A Landau-level droplet of nine bosons at L = 9 with V₀ and V₂ repulsion: bounds from pair numbers

Nine bosons in the plane are restricted to one Landau level, with orbitals of angular momentum 0, 1, 2, … and total angular momentum L = 9, which leaves 30 states. A pair of relative angular momentum m (even) has the energy V_m = 1 at m = 0, 0.5 at m = 2 and 0 beyond. Bound the least interaction energy E.

After allowing for any numerical error, bounds are rounded outwards (lower ones down, upper ones up).

The energy is Σ V_m n_m, where n_m ≥ 0 is the mean number of pairs with that m, so conditions on the n_m bound it from below. The m of the 36 pairs sum to 9/2 times the part of L that isn't in the centre of mass, so Σ m n_m ≤ 9·9/2 = 40.5, a mean m ≤ 9/8. The optimum, on the convex hull of V_m, is n₀ = 25.875 and n₄ = 10.125, with V₀ = 1 and V₄ = 0, so E ≥ 25.875·1 + 10.125·0 → 25.875.

The guiding-centre structure factor at wave number √x is a mean square. Averaged over directions, that says S(x) = 4.5 exp(x/2) + Σ n_m L_m(x) ≥ 0, with Laguerre's L_m. That optimum satisfies this at all 19 points tried, so nothing is gained.

From above, the best single configuration, in the orbitals 1⁹ (exponents are occupations), has n₀, n₂, …, n₈ ≈ 18.00, 18.00, 0, 0, 0 and, from all its unrounded n_m, E ≤ 27.000. Diagonalization gives 18.20, 15.36, 2.45, 0, 0 and E ≤ 25.876. So the pair bound is already sharp, to within 10⁻⁶ before rounding.

For L = 6 to 11, the best of these methods, rerun at each L, put E in [29.250, 29.251], [28.125, 28.126], [27.000, 27.001], [25.875, 25.876], [24.750, 24.751], [23.625, 23.626]. So it falls strictly on reaching L = 7, 8, 9, 10 and 11, where the lowest state can't be a centre-of-mass excitation.